The mixture A₂₀B₂ in a three-dimensional trap, with Gaussian forces

20 bosons A of mass 1 and two bosons B of mass 1 move in ℝ³, each with p²/2m + ½mx² (ħ = ω = 1). A pair at distance r has V = 0.2 exp(−r²) for AA, V = −0.2 exp(−r²) for AB and V = −0.4 exp(−r²) for BB. E is the ground-state energy.

Bounds, including those on the pairs' levels, are rounded outwards (lower ones down, upper ones up). The gap and percentages come from the printed numbers.

The total mass is 20 + 2 = 22. Post's identity makes H − 3/2 a sum of pair terms ½wp² + ½kr² + V, with k = mm′/22 and w = (m + m′)²/(22mm′). Bazley's projection certifies their levels.
pair | number | k | w | √(wk) | first order | level ≥
AA | 190 | 1/22 | 2/11 | 0.09091 | 0.1364 + 0.0385 | 0.1679
AB | 40 | 1/22 | 2/11 | 0.09091 | 0.1364 − 0.0385 | 0.0893
BB | 1 | 1/22 | 2/11 | 0.09091 | 0.1364 − 0.0770 | 0.0241
So E ≥ 1.5 + 190 × 0.1679 + 40 × 0.0893 + 0.0241 = 36.9971.

The internal kinetic energy of A₂₀ and B₂ can be reshared, since any normalized mix of pᵢ − P/N, pⱼ − P′/N′ and two species' relative momentum is conjugate to r, with P and P′ their total momenta. A share s from N bosons of total mass M gives like pairs w = 4s/M, and n unlike pairs √w = Σ√(s(N − 1)²/Mn) + √((M + M′)²/22MM′n). A gives 0.8 (was 10/11) to AA and 0.2 (was 1/11) to AB; B gives 0.86 (was 10/11) to AB and 0.14 (was 1/11) to BB (0.31 s to optimize).
pair | w, rounded down | √(wk) | first order | level ≥
AA | 0.8 × 1/5 ≥ 0.16000 | 0.08528 | 0.1279 + 0.0410 | 0.1611
AB | [√(0.2 × 361/800) + √(0.86 × 1/80) + √(11/800)]² ≥ 0.27181 | 0.11115 | 0.1667 − 0.0313 | 0.1298
BB | 0.14 × 2 ≥ 0.28000 | 0.1128 | 0.1692 − 0.0616 | 0.0844
Now E ≥ 1.5 + 190 × 0.1611 + 40 × 0.1298 + 0.0844 = 37.3854.

From above take exp(−½Σar²), with a = 0.036 for AA, 0.057 for AB and 0.077 for BB. A pair has ⟨r²⟩ = (3/2)R and ⟨exp(−r²)⟩ = (1 + R)^(−3/2), where R is its resistance in a network of conductances a. Modes within A have stiffness 20 × 0.036 + 2 × 0.057 = 0.834 and within B have stiffness 20 × 0.057 + 2 × 0.077 = 1.294. Energies are rounded up.
pair | R | (3/4)a(1/m + 1/m′) | (3/4)kR | ⟨V⟩ | all such pairs
AA | 2/0.834 ≈ 2.3981 | 0.05400 | 0.08176 | 0.03193 | 31.86110
AB | (19/20)/0.834 + (1/2)/1.294 + 1/2.280 ≈ 1.964 | 0.08550 | 0.06696 | −0.03919 | 4.53080
BB | 2/1.294 ≈ 1.5456 | 0.11550 | 0.05270 | −0.09848 | 0.06972
With the centre of mass, E ≤ 37.9617.

So 37.3854 ≤ E ≤ 37.9617. The gap 0.5763 is 7.5% of the trial state's Σ|⟨V⟩| = 7.73, and resharing closed 40% of Post's. Gaussians of the unrounded widths overshoot the reshared levels by totals of 0.4997 for AA, 0.0705 for AB and 0.0057 for BB, leaving 0.0004 for the trial state's extra kinetic energy and rounding. Repulsion wins, as E is above the free 33.

Changing only AB gives:
V for AB | A's share to AB | Post | reshared | upper
0.2 exp(−r²) | 0.09 | 40.141 | 40.174 | 40.747
−0.1 exp(−r²) | 0.16 | 38.025 | 38.203 | 38.720
−0.4 exp(−r²) | 0.28 | 34.389 | 35.544 | 36.320